Cutting a C₂₄H₁₈ dication with four hexagons into fragments: lower bounds in the Hubbard model

The neutral parent is C₂₄H₁₈, with the SMILES C=Cc1cc2cccc(C=Cc3ccccc3)c2c2ccccc12. Its 24 carbons, numbered in that order, have one π orbital each, and the 27 bonds are 1–2–…–17, 18–19–…–24, 3–24, 5–18, 9–18, 12–17 and 19–24. The Hamiltonian is H = −Σ tᵢⱼhᵢⱼ + U Σ nᵢ↑nᵢ↓, where hᵢⱼ = Σσ (c†ᵢσ cⱼσ + h.c.) hops along a bond. The hopping tᵢⱼ is 1.1 on 1–2 and 10–11, 0.9 on 2–3, 9–10 and 11–12, and 1 on the other bonds, with U = 3.

We bound E₀, the lowest energy of this finite lattice model with 22 π electrons, using interacting pieces of at most six atoms.

Bounds are rounded outwards (lower ones down, upper ones up, after a tiny safety margin that can shift even round values), unless marked “about”. Gaps and percentages come from the printed numbers.

From above, the best determinant found, with Sᶻ = 1, gives −17.284 and a matrix-product state of bond dimension 300 gives E₀ ≤ −20.106, with a hopping energy of −28.6. For a lower bound, put xᵢ = nᵢ − 1 and qᵢ = xᵢ²/2. Since Σxᵢ = −2, the on-site terms equal 3Σqᵢ − 3, and any multiple μ(Σxᵢ + 2) can be subtracted. If H is cut into pieces, E₀ is at least the sum of their lowest eigenvalues, each taken over all electron numbers N and spins S (Anderson's bound).

Start with the bonds. Each term is shared equally among those of the 27 pieces that contain it. Here μ = −2.4, which leaves a constant of 1.8. Like pieces share a row.

piece | how many | N, S | energy ≥
−1.1h₁₂ + 3q₁ + 1.5q₂ + 2.4x₁ + 1.2x₂ | 1 | 1, 1/2 | −1.798
−0.9h₂₃ + 1.5q₂ + q₃ + 1.2x₂ + 0.8x₃ | 3 | 2, 0 | −1.302
−h₃₄ + q₃ + 1.5q₄ + 0.8x₃ + 1.2x₄ | 8 | 2, 0 | −1.492
−h₃,₂₄ + q₃ + q₂₄ + 0.8(x₃ + x₂₄) | 5 | 2, 0 | −1.562
−h₆₇ + 1.5(q₆ + q₇) + 1.2(x₆ + x₇) | 9 | 1, 1/2 | −1.451
−1.1h₁₀,₁₁ + 1.5(q₁₀ + q₁₁) + 1.2(x₁₀ + x₁₁) | 1 | 2, 0 | −1.575

So E₀ ≥ 1.8 − 1.798 − 3×1.302 − 8×1.492 − 5×1.562 − 9×1.451 − 1.575 = −38.284. The pieces' ground states disagree: ⟨q₆⟩ is 0.181 in {5, 6} but 0.250 in {6, 7} (the symmetry-averaged trial state has 0.161). Moving a little of a term to the piece where it contributes the higher energy raises the sum.

The next table tunes the shares, then adds a free-electron piece that spans the whole graph (its minimum is −Σ|one-electron levels|), and then lets overlapping pieces trade terms Sᵢ·Sⱼ, xᵢxⱼ and longer hops that cancel in the sum. Each entry has its own tuned μ. A piece that lies inside a larger one is dropped. A linking piece is a bond that those rings miss, with its neighbours if that makes at most six.

pieces | how many | atoms in each | equal | tuned | free piece | trades | gap/hopping energy | seconds
bonds | 27 | 2 | −37.82 | −37.63 | −28.29 | −28.29 | 29% | 3.3
stars (an atom and its neighbours) | 23 | 3–4 | −25.45 | −23.93 | −23.89 | −23.34 | 11% | 7.2
connected triples | 37 | 3 | −27.76 | −26.46 | −25.04 | −24.32 | 15% | 13
hexagons with linking pieces | 8 | 4–6 | −23.87 | −22.73 | −22.41 | −21.98 | 6.6% | 23
connected sets of four | 59 | 4 | −27.39 | −23.32 | −23.30 | −22.61 | 8.8% | 110
bonds with all their neighbours | 26 | 4–6 | −25.40 | −22.93 | −22.92 | −22.01 | 6.7% | 90

For the hexagons with linking pieces, the three steps remove 30%, 9% and 11% of the equal shares' gap. Without the free piece, the tuned bonds do worse than simply dropping U, which gives about −31.94.

Here is a whole certificate on the hexagons with linking pieces, with the shares from the column “tuned” rounded. Here μ = −1.1, which leaves a constant of −0.8. A piece's slack is its mean in the trial state less its bound.

piece | copies | N, S | energy ≥ | slack
−1.1h₁₂ − 0.9h₂₃ − 0.4h₃₄ − 0.6h₃,₂₄ + 3(q₁ + q₂) + 2.1q₃ + 0.3q₄ + 0.6q₂₄ + 1.1(x₁ + x₂) + 0.5x₃ + 0.1(x₄ + x₂₄) | 1 | 4, 0 | −2.471 | 0.268
−0.6(h₃₄ + h₅,₁₈) − 0.4h₃,₂₄ − (h₄₅ + h₁₈,₁₉) − 0.5h₁₉,₂₄ + 0.9(q₃ + q₂₄) + 2.7q₄ + 1.6(q₅ + q₁₉) + 1.9q₁₈ + 0.6x₃ + x₄ + 0.5(x₅ + x₁₉) + 0.7x₁₈ + 0.3x₂₄ | 1 | 5, 1/2 | −3.654 | 0.964
−(h₅₆ + h₆₇ + h₇₈) − 0.4(h₅,₁₈ + h₉,₁₈) − 0.5h₈₉ + 1.4q₅ + 3(q₆ + q₇) + 2.7q₈ + 0.8q₉ + 0.7q₁₈ + 0.6x₅ + 1.1(x₆ + x₇) + x₈ + 0.5x₉ + 0.3x₁₈ | 1 | 6, 0 | −3.529 | 0.405
−0.5h₈₉ − 0.8h₉,₁₀ − 0.6h₉,₁₈ − 0.3h₁₀,₁₁ + 0.3q₈ + 2.1q₉ + 1.6q₁₀ + 0.4(q₁₁ + q₁₈) + 0.1(x₈ + x₁₈) + 0.6(x₉ + x₁₀) + 0.3x₁₁ | 1 | 4, 1 | −1.838 | 0.289
−0.1h₉,₁₀ − 0.4h₁₀,₁₁ − 0.2h₁₁,₁₂ + 0.1q₉ + 0.9q₁₀ + q₁₁ + 0.2q₁₂ + 0.3(x₁₀ + x₁₁) + 0.1x₁₂ | 1 | 3, 1/2 | −0.611 | 0.111
−0.4h₁₀,₁₁ − 0.7h₁₁,₁₂ − 0.3(h₁₂,₁₃ + h₁₂,₁₇) + 0.5q₁₀ + 1.6q₁₁ + 1.7q₁₂ + 0.2(q₁₃ + q₁₇) + 0.2x₁₀ + 0.5(x₁₁ + x₁₂) | 1 | 5, 1/2 | −1.384 | 0.229
−0.7(h₁₂,₁₃ + h₁₂,₁₇) − (h₁₃,₁₄ + h₁₄,₁₅ + h₁₅,₁₆ + h₁₆,₁₇) + 1.1q₁₂ + 2.8(q₁₃ + q₁₇) + 3(q₁₄ + q₁₅ + q₁₆) + 0.5x₁₂ + 1.1(x₁₃ + x₁₄ + x₁₅ + x₁₆ + x₁₇) | 1 | 6, 0 | −4.126 | 0.100
−(h₁₉,₂₀ + h₂₀,₂₁ + h₂₁,₂₂ + h₂₂,₂₃ + h₂₃,₂₄) − 0.5h₁₉,₂₄ + 1.4q₁₉ + 3(q₂₀ + q₂₁ + q₂₂ + q₂₃) + 1.5q₂₄ + 0.6x₁₉ + 1.1(x₂₀ + x₂₁ + x₂₂ + x₂₃) + 0.7x₂₄ | 1 | 5, 1/2 | −4.444 | 0.385

So E₀ ≥ −0.8 − 2.471 − 3.654 − 3.529 − 1.838 − 0.611 − 1.384 − 4.126 − 4.444 = −22.857. The slacks add up to 2.751, which is this certificate's gap, and 35% of that lies in the piece on {3, 4, 5, 18, 19, 24}. The best entry in the table of all the cuts gives −21.98 ≤ E₀ ≤ −20.106.